Weighted clusters for the spin-1 bilinear-biquadratic model on the stacked Lieb lattice, J = (−1, −1, −1), b = 2

Spins 1 sit on the infinite stacked Lieb lattice (identical layers directly above each other). Its 3D cell has three sites (A, B1, B2), and B1(0,1,0) is B1 shifted by (0,1,0) cells. Each cell's seven bonds form three symmetry classes:
class 1, J₁ = −1: A–B1, A–B1(0,1,0), A–B2, A–B2(1,0,0) (in a layer, making sheets)
class 2, J₂ = −1: A–A(0,0,1) (between layers, making chains)
class 3, J₃ = −1: B1–B1(0,0,1), B2–B2(0,0,1) (between layers, making chains)
H = Σ J [Sᵢ·Sⱼ + b (Sᵢ·Sⱼ)²] counts each bond once, with b = 2 and ħ = 1. Bound the ground-state energy per site, e.

Bounds are rounded outwards (lower ones down, upper ones up), and a tiny safety margin can shift even round values. Unless stated otherwise, gaps and percentages come from the printed numbers.

Let c₁, c₂, c₃ be the means of ⟨S·S⟩ over each class and q₁, q₂, q₃ those of ⟨(S·S)²⟩ over each class. Then e = −(4/3)c₁ − (1/3)c₂ − (2/3)c₃ − (8/3)q₁ − (2/3)q₂ − (4/3)q₃. One bond has S·S = −2, −1, 1 at total spin 0, 1, 2, with levels −6, −1, −3. Term by term, e ≥ −(7/3) × 6 = −14.0000.

Any state bounds e from above. These repeat a unit along the given cell vectors, perhaps with commuting or disjoint gates on top, so that interval arithmetic can evaluate them on the infinite lattice.
optimized unit | repeated by | e ≤
three unentangled spins | (1,0,0) (0,1,0) (0,0,1) | −9.3333
one 9-site cluster | (1,0,0) (0,1,0) (0,0,3) | −9.5315
one 9-site cluster joined by three 3-site gates | (1,0,1) (1,0,−2) (0,1,1) | −9.6281

For Anderson's cluster bound, spread one cell's total couplings, −4 for c₁, −1 for c₂, −2 for c₃, −8 for q₁, −2 for q₂ and −4 for q₃, over the matching terms in a cluster, to make an operator W. Averaged over its symmetry copies, ⟨W⟩ = 3e in the ground state, so e ≥ λ/3 for its lowest eigenvalue λ. The weights can be tuned, and other terms added with weights that cancel over equivalent places, since neither changes that average. These are five of 24 clusters tried with tuned weights, each the best trade-off of bound and simplicity in its size range, except IV, picked as a weaker contrast:
I, a square with one of its twelve neighbours: A, B1, B1(0,0,1), A(0,0,1), A(0,−1,0)
II, a class-3 bond with four of its six neighbours: B1, B1(0,0,1), A(0,−1,0), A(0,−1,1), A, B1(0,0,−1)
III, B1 with its four neighbours and three further sites: B1, A(0,−1,0), A, B1(0,0,1), B1(0,0,−1), A(0,−1,1), A(0,−1,−1), B1(0,−1,0)
IV, a class-3 bond with its six neighbours: B1, B1(0,0,1), B1(0,0,−1), B1(0,0,2), A, A(0,−1,0), A(0,0,1), A(0,−1,1)
V, a class-1 bond with its eight neighbours: A, B1, A(0,−1,0), B1(0,1,0), A(0,0,1), A(0,0,−1), B1(0,0,1), B1(0,0,−1), B2, B2(1,0,0)

The table has certified lower bounds on e, with the number of free weights in brackets. The gap is from a row's best bound to the best trial state's energy, relative to 3.4059, that state's depth below the infinite-temperature energy −56/9.
cluster | sites | bonds by class | equal weights | tuned weights | added pair terms | added four-site terms | gap | seconds
I | 5 | 3+1+1 | −10.6919 | −10.6324 (4) | −10.6320 (8) | −10.6320 (9) | 29% | 0.1
II | 6 | 3+1+2 | −10.6370 | −10.4630 (6) | −10.3402 (14) | −10.3357 (23) | 21% | 0.4
III | 8 | 5+2+2 | −10.5271 | −10.1972 (6) | −10.1786 (12) | −10.1781 (18) | 16% | 2
IV | 8 | 4+2+3 | −10.3474 | −10.3101 (2) | −10.2850 (4) | −10.2834 (7) | 19% | 0.6
V | 10 | 7+2+2 | −10.2268 | −10.0143 (8) | −9.9528 (20) | not run | 9.5% | 23
On V, tuned weights close 35% of the gap from −10.2268 and added pair terms 10%.

Number the sites of V from 1 to 10. Each row's terms share its weight evenly.
for | terms | equal weight | mean in a ground state of that W | tuned weight
c₁ | 1–2 | −4/7 | −0.163 | −5.7
c₁ | 1–4 | −4/7 | −0.434 | 0.3
c₁ | 1–9, 1–10 | −8/7 | −0.434 | 0.6
c₁ | 2–3 | −4/7 | −0.517 | 0
c₁ | 5–7, 6–8 | −8/7 | −0.932 | 0.8
c₂ | 1–5, 1–6 | −1 | −0.249 | −1
c₃ | 2–7, 2–8 | −2 | −0.613 | −2
q₁ | 1–2 | −8/7 | 1.999 | −6.7
q₁ | 1–4 | −8/7 | 2.426 | −0.3
q₁ | 1–9, 1–10 | −16/7 | 2.426 | −0.7
q₁ | 2–3 | −8/7 | 2.454 | −0.8
q₁ | 5–7, 6–8 | −16/7 | 2.890 | 0.5
q₂ | 1–5, 1–6 | −2 | 2.137 | −2
q₃ | 2–7, 2–8 | −4 | 2.516 | −4
Equal weights let q₁ be 1.999 on 1–2 but 2.890 on the equivalent 5–7. Tuning gives these two terms the weights −6.7 and 0.25, and both means become 2.285 in a mixture of the tuned W's lowest states. For total Sᶻ = 0, 1, 2, 3, 4, W's lowest levels are −30.0514, −30.0514, −30.0514, −29.8593, −29.8593, and no other sector goes below the least of them. With these rounded weights, interval Cholesky factorization proves W ≥ −30.0515, so e ≥ −10.0172. The table's −10.0143 comes from a separate certificate, with the weights tuned to seven decimals.

That optimum still tells apart operators that the lattice makes equivalent. Added terms equalize the sets (a), (b) and (c) in turn, each the best of up to four tried, using nine of the twelve further free weights.
set | added terms | mean just before its turn | weight
(a) | (S·S)² on 1–7, 1–8 | 2.152 | 1.23
(a) | (S·S)² on 2–5, 2–6 | 1.982 | −2.68
(a) | (S·S)² on 3–7, 3–8 | 2.187 | 0.44
(a) | (S·S)² on 4–5, 4–6 | 2.288 | 1.15
(a) | (S·S)² on 5–9, 5–10, 6–9, 6–10 | 2.288 | −0.14
(b) | (S·S)² on 2–9, 2–10 | 2.015 | −0.46
(b) | (S·S)² on 4–9, 4–10 | 2.198 | 0.46
(c) | S·S on 1–7, 1–8 | −0.084 | 1.51
(c) | S·S on 2–5, 2–6 | −0.112 | −2.16
(c) | S·S on 3–7, 3–8 | −0.082 | 0.37
(c) | S·S on 4–5, 4–6 | −0.087 | 0.83
(c) | S·S on 5–9, 5–10, 6–9, 6–10 | −0.090 | −0.55
The 14 earlier weights are now −2.46, −2.28, 0.22, −0.59, 1.11, −1, −2, −3.8, −2.75, −1.1, −1.4, 1.05, −2, −4. With this rounding, W ≥ −29.9182, so e ≥ −9.9728, a gain of 0.0444. With unrounded weights, the three steps bring 48%, 22% and 30% of the gain. The table's −9.9528 comes from a separate certificate, with all 20 free weights tuned to seven decimals.

The best lower bound is the table's entry for V with added pair terms, whose certificate isn't printed. So −9.9528 ≤ e ≤ −9.6281, which is 0.2948 to 0.6195 below the unentangled state's −9.3333. Diagonalizing 12 sites with periods (1,0,1) (0,1,2) (0,1,−2) gives an uncertified −9.9401.
uncertified mean | optimum of cluster V | best trial state | difference × coefficient in e
c₁ | −0.3119 | −0.2140 | −0.1305
c₂ | −0.2445 | −0.1562 | −0.0294
c₃ | −0.4147 | −0.3406 | −0.0494
q₁ | 2.2725 | 2.1527 | 0.3195
q₂ | 2.2179 | 2.0990 | 0.0793
q₃ | 2.3909 | 2.2895 | 0.1352
The last column adds up to 0.3247, which is cluster V's gap.

Retuning cluster III, without added terms, at other values of b gives these bounds, beside some of its uncertified means:
b | e ≥ | q₁ | q₂ | q₃
0.5 | −3.5001 | 1.00 | 1.00 | 1.00
1 | −4.6667 | 1.79 | 1.79 | 1.79
1.5 | −7.4003 | 2.44 | 2.19 | 2.37
2.5 | −13.0245 | 2.54 | 2.22 | 2.33
3 | −15.8813 | 2.58 | 2.27 | 2.32
4 | −21.6544 | 2.61 | 2.30 | 2.31
Used as a trial state at another b, the original ground state has energy e + (−(4/3)q₁ − (1/3)q₂ − (2/3)q₃)(b − 2), which can't be below that row's bound. Since e ≤ −9.6281, b = 4 gives (4/3)q₁ + (1/3)q₂ + (2/3)q₃ ≤ (−21.6544 + 9.6281)/(−2) ≤ 6.014 and b = 1 gives (4/3)q₁ + (1/3)q₂ + (2/3)q₃ ≥ (−4.6667 + 9.6281)/1 ≥ 4.961.